Testing the pair occupations of four fermion modes

Let pᵢ = ⟨nᵢ⟩ and pᵢⱼ = ⟨nᵢnⱼ⟩, in percent. Does any state, with any mixture of particle numbers, have these values?
  (a) p₁ = 72, p₂ = 40, p₃ = 8, p₄ = 34, p₁₂ = 34, p₁₃ = 8, p₁₄ = 24, p₂₃ = 8, p₂₄ = 8, p₃₄ = 8
  (b) p₁ = 64, p₂ = 60, p₃ = 66, p₄ = 70, p₁₂ = 40, p₁₃ = 32, p₁₄ = 42, p₂₃ = 42, p₂₄ = 56, p₃₄ = 40
  (c) p₁ = 40, p₂ = 48, p₃ = 56, p₄ = 46, p₁₂ = 12, p₁₃ = 14, p₁₄ = 22, p₂₃ = 14, p₂₄ = 18, p₃₄ = 22
  (d) p₁ = 40, p₂ = 60, p₃ = 55, p₄ = 35, p₁₂ = 20, p₁₃ = 20, p₁₄ = 20, p₂₃ = 20, p₂₄ = 15, p₃₄ = 10

(a) A two-body density matrix must obey the N-representability conditions D, G and Q. Their diagonal parts say that a pair's four outcomes have nonnegative probabilities, pᵢⱼ, pᵢ − pᵢⱼ, pⱼ − pᵢⱼ and 100 − pᵢ − pⱼ + pᵢⱼ:
modes | both | first only | second only | neither
1 2 | 34 | 38 | 6 | 22
1 3 | 8 | 64 | 0 | 28
1 4 | 24 | 48 | 10 | 18
2 3 | 8 | 32 | 0 | 60
2 4 | 8 | 32 | 26 | 34
3 4 | 8 | 0 | 26 | 66
For three modes, the unknown ⟨nᵢnⱼnₖ⟩ cancels between opposite outcomes. All three agree with probability 100 − pᵢ − pⱼ − pₖ + pᵢⱼ + pᵢₖ + pⱼₖ (the T1 condition), and i alone differs with pᵢ − pᵢⱼ − pᵢₖ + pⱼₖ (T2):
modes | agree | each alone differs
1 2 3 | 30 | 38, 6, 26
1 2 4 | 20 | 22, 22, 36
1 3 4 | 26 | 48, 16, 10
2 3 4 | 42 | 32, 0, 26

All pass, and a mixture of occupations has these values: 12% 0000, 10% 0001, 6% 0100, 22% 1000, 16% 1001, 26% 1100, 8% 1111.

(b) For pairs:
modes | both | first only | second only | neither
1 2 | 40 | 24 | 20 | 16
1 3 | 32 | 32 | 34 | 2
1 4 | 42 | 22 | 28 | 8
2 3 | 42 | 18 | 24 | 16
2 4 | 56 | 4 | 14 | 26
3 4 | 40 | 26 | 30 | 4
For triples:
modes | agree | each alone differs
1 2 3 | 24 | 34, 10, 32
1 2 4 | 44 | 38, 6, 12
1 3 4 | 14 | 30, 36, 20
2 3 4 | 42 | 2, 40, 16

All pass. But X = n₁ − n₂ + n₃ + n₄ − 1 is a whole number, so X(X − 1)/2 ≥ 0. As n² = n, its mean in percent would be
  100 − p₁ + 2p₂ − p₃ − p₄ − p₁₂ + p₁₃ + p₁₄ − p₂₃ − p₂₄ + p₃₄ = 100 − 64 + 120 − 66 − 70 − 40 + 32 + 42 − 42 − 56 + 40 = −4,
so no state has these values.

(c) For pairs:
modes | both | first only | second only | neither
1 2 | 12 | 28 | 36 | 24
1 3 | 14 | 26 | 42 | 18
1 4 | 22 | 18 | 24 | 36
2 3 | 14 | 34 | 42 | 10
2 4 | 18 | 30 | 28 | 24
3 4 | 22 | 34 | 24 | 20
For triples:
modes | agree | each alone differs
1 2 3 | −4 | 28, 36, 40
1 2 4 | 18 | 24, 40, 18
1 3 4 | 16 | 26, 42, 16
2 3 4 | 4 | 38, 38, 20

The negative entry for modes 1, 2 and 3 rules them out. In another form, X = n₁ + n₂ + n₃ − 1 is a whole number, so X(X − 1)/2 ≥ 0. Its mean in percent would be
  100 − p₁ − p₂ − p₃ + p₁₂ + p₁₃ + p₂₃ = 100 − 40 − 48 − 56 + 12 + 14 + 14 = −4,
so no state has these values.

(d) For pairs:
modes | both | first only | second only | neither
1 2 | 20 | 20 | 40 | 20
1 3 | 20 | 20 | 35 | 25
1 4 | 20 | 20 | 15 | 45
2 3 | 20 | 40 | 35 | 5
2 4 | 15 | 45 | 20 | 20
3 4 | 10 | 45 | 25 | 20
For triples:
modes | agree | each alone differs
1 2 3 | 5 | 20, 40, 35
1 2 4 | 20 | 15, 45, 20
1 3 4 | 20 | 10, 45, 25
2 3 4 | −5 | 35, 40, 30

The negative entry for modes 2, 3 and 4 rules them out. In another form, X = n₂ + n₃ + n₄ − 1 is a whole number, so X(X − 1)/2 ≥ 0. Its mean in percent would be
  100 − p₂ − p₃ − p₄ + p₂₃ + p₂₄ + p₃₄ = 100 − 60 − 55 − 35 + 20 + 15 + 10 = −5,
so no state has these values.